Density-matrix bounds for InO as its bond stretches, (7e, 7o)

The bond length is set to r = 1.7, 1.95, 2.3, 2.8, 3.3, 3.9 and 4.9 Å. At each point H is the Coulomb Hamiltonian of 7 electrons in the 7 natural orbitals of a ²B₂ CASSCF/def2-SVP (core potential on In) solution, with 11 inner orbitals (6 a₁, 1 a₂, 2 b₁, 2 b₂) kept full. This finite model is defined by its integrals in double precision, and its lower bounds say nothing about the continuum.

Orbitals at 1.95 Å (C2v labels; main atomic weights; outer means beyond the valence shells):
1 (a₁): σ on O; O 2s 84%, O 2p 12%
2 (b₁): O 2pπ
3 (a₁): σ; O 2p 78%, In 5p 14%
4 (b₂): O 2pπ
5 (a₁): partly outer O pσ
6 (b₁): partly outer O pπ
7 (b₂): outer O pπ

E(r) is H's lowest doublet eigenvalue, in millihartree (mEh) from −263.973 hartree. The correlation energy will mean its depth below Φ, the high-spin determinant of these orbitals with most weight in that state. How do the lower bounds hold up along this path, and what do they prove about its shape?

Energy bounds are rounded outwards (lower ones down, upper ones up). The gaps and percentages that follow come from the printed numbers.

⟨H⟩ is linear in the one- and two-electron density matrices (the moments), so its minimum under conditions that every state obeys is a lower bound, here certified in interval arithmetic. The minimizing moments are called the optimum. With annihilators a, occupations n = a†a and their total N, ⟨B†B⟩ ≥ 0 for any linear combination B of monomials aa (D), a†a† (Q) or a†a (G). For aaa (T1) or a†aa (T2), the three-electron terms cancel in ⟨B†B + BB†⟩ ≥ 0. With S_z = S = 1/2, the sum rules are ⟨X(N↑ − 4)⟩ = ⟨X(N↓ − 3)⟩ = ⟨XS₊⟩ = 0 for X = 1 or a†a.

Full CI gives the trial state Ψ (²B₂), which is numerically exact, so the gaps below are the lower bounds' own slack.
r | natural occupations | weight of Φ | correlation energy | E ≤
1.7 Å | 2.00 1.98 1.98 0.99 0.02 0.02 0.01 | 0.97 | 68.2 | 4.200
1.95 Å | 2.00 1.98 1.97 0.99 0.03 0.02 0.01 | 0.97 | 72.9 | −72.444
2.3 Å | 2.00 1.97 1.97 0.99 0.03 0.03 0.01 | 0.96 | 77.6 | −72.647
2.8 Å | 2.00 1.98 1.95 0.99 0.05 0.02 0.01 | 0.96 | 81.7 | −27.050
3.3 Å | 2.00 1.98 1.78 0.99 0.22 0.02 0.01 | 0.86 | 102 | 11.632
3.9 Å | 2.00 1.99 1.39 1.00 0.61 0.01 0.00 | 0.60 | 162 | 27.539
4.9 Å | 2.00 1.99 1.12 1.00 0.88 0.01 0.00 | 0.44 | 227 | 32.060
At 4.9 Å, Φ is a poor reference. It may lie well above the Hartree–Fock determinant, which would make the relative gaps there look smaller.

Lower bounds, with each gap as a share of the correlation energy:
r | DQ | DQG | DQG+T1 | DQG+T1+T2
1.7 Å | −304 (452%) | −2.13 (9.3%) | 1.30 (4.3%) | 4.027 (0.25%)
1.95 Å | −399 (448%) | −79.46 (9.6%) | −75.81 (4.6%) | −72.661 (0.30%)
2.3 Å | −414 (440%) | −79.94 (9.4%) | −76.28 (4.7%) | −72.913 (0.34%)
2.8 Å | −373 (423%) | −35.10 (9.9%) | −31.10 (5.0%) | −27.350 (0.37%)
3.3 Å | −326 (331%) | 0.81 (11%) | 5.61 (5.9%) | 11.231 (0.39%)
3.9 Å | −301 (203%) | 15.68 (7.3%) | 20.93 (4.1%) | 27.357 (0.11%)
4.9 Å | −253 (126%) | 19.78 (5.4%) | 25.67 (2.8%) | 31.971 (0.039%)
mean seconds | 0.1 | 0.3 | 0.5 | 3.7

Next is the DQG optimum, uncertified. An eigenvalue is the least value of a condition's mean square over B with coefficients of norm 1 (– if above −10⁻⁵). At every point another doublet is so close that the optimum may resemble a mixture of states.
r | DQG gap | largest difference from Ψ's occupations | T1 eigenvalue | T2 eigenvalue | gap closed by T1
1.7 Å | 6.33 | 0.31 | −0.0033 | −0.0055 | 54%
1.95 Å | 7.016 | 0.34 | −0.0040 | −0.0059 | 52%
2.3 Å | 7.293 | 0.34 | −0.0046 | −0.0058 | 50%
2.8 Å | 8.05 | 0.36 | −0.0048 | −0.0062 | 50%
3.3 Å | 10.822 | 0.46 | −0.0068 | −0.0088 | 44%
3.9 Å | 11.859 | 0.40 | −0.0078 | −0.0092 | 44%
4.9 Å | 12.28 | 0.30 | −0.0057 | −0.0067 | 48%

At 1.95 Å, Ψ has the leading weights |2221000⟩ 0.970, |2111110⟩ 0.0085, |2201200⟩ 0.0056 (digits are occupations of that point's natural orbitals, in order). The DQG optimum violates T1, for example on orbitals 1 [σ on O], 2, 4 [O 2pπ], 6 [partly outer O pπ] and 7 [outer O pπ]. Take B₁ = a₄↑a₂↑a₁↓ and B₂ = a₇↑a₆↑a₁↓ (braces are anticommutators).
rounded mean of | Ψ | DQG
{B₁†, B₁} = n₁↓n₂↑n₄↑ + (1−n₁↓)(1−n₂↑)(1−n₄↑) = 1 − n₁↓ − n₂↑ − n₄↑ + n₁↓n₂↑ + n₁↓n₄↑ + n₂↑n₄↑ | 0.9803 | 0.9794
{B₂†, B₂} = n₁↓n₆↑n₇↑ + (1−n₁↓)(1−n₆↑)(1−n₇↑) | 0.0019 | 0.0003
{B₁†, B₂} = [n₁↓ + (1−n₁↓)]a†₂↑a†₄↑a₇↑a₆↑ = a†₂↑a†₄↑a₇↑a₆↑ | 0.0395 | 0.0379
In the last column the cross term's size exceeds the Cauchy–Schwarz limit √(0.9794×0.0003) = 0.0171. For B = B₁ − 17B₂, ⟨B†B + BB†⟩ = 0.9794 + 289×0.0003 − 34×0.0379 = −0.2225, against 0.1864 in Ψ. Alone, this 2×2 block gives E ≥ −79.44, closing 0.3% of the gap.

That optimum also violates T2, for example on orbitals 2, 4 [O 2pπ] and 7 [outer O pπ]. For B = a†₂↓a₇↑a₄↑, {B†, B} = (1−n₂↓)n₄↑n₇↑ + n₂↓(1−n₄↑)(1−n₇↑) = n₂↓ − n₂↓n₄↑ − n₂↓n₇↑ + n₄↑n₇↑ has the mean 0.0008 in Ψ, but −0.0009 in that optimum. Alone, this inequality gains next to nothing.

At 4.9 Å, where the DQG gap is largest in mEh, Ψ has the leading weights |2221000⟩ 0.436, |2201200⟩ 0.317, |2211100⟩ 0.239. The DQG optimum violates T2, for example on orbitals 2 [O 2pπ] and 6, 7 [outer O pπ]. For B = a†₇↑a₆↑a₂↑, {B†, B} = n₂↑n₆↑(1−n₇↑) + (1−n₂↑)(1−n₆↑)n₇↑ = n₇↑ + n₂↑n₆↑ − n₂↑n₇↑ − n₆↑n₇↑ has the rounded mean 0.000 in Ψ, but −0.003 in that optimum. Alone, this inequality gives E ≥ 20.41, closing 5.1% of the gap.

That optimum also violates T1, for example on orbitals 1 [O 2sσ], 2 [O 2pπ] and 6 [outer O pπ]. For B = a₆↑a₂↑a₁↓, {B†, B} = n₁↓n₂↑n₆↑ + (1−n₁↓)(1−n₂↑)(1−n₆↑) = 1 − n₁↓ − n₂↑ − n₆↑ + n₁↓n₂↑ + n₁↓n₆↑ + n₂↑n₆↑ has the rounded mean 0.000 in Ψ, but −0.003 in that optimum. Alone, this inequality gives E ≥ 19.93, closing 1.2% of the gap.

One point's lower bound and another's upper bound enclose E(4.9 Å) − E(2.3 Å), which the trial energies put at 104.707.
conditions | at least | at most | width over that
DQG | 19.78 − (−72.647) = 92.427 | 32.060 − (−79.94) = 112 | 19%
DQG+T1 | 25.67 − (−72.647) = 98.317 | 32.060 − (−76.28) = 108.34 | 9.6%
DQG+T1+T2 | 31.971 − (−72.647) = 104.618 | 32.060 − (−72.913) = 104.973 | 0.34%
Even the last rung cannot show that 2.3 Å is lower than 1.95 Å.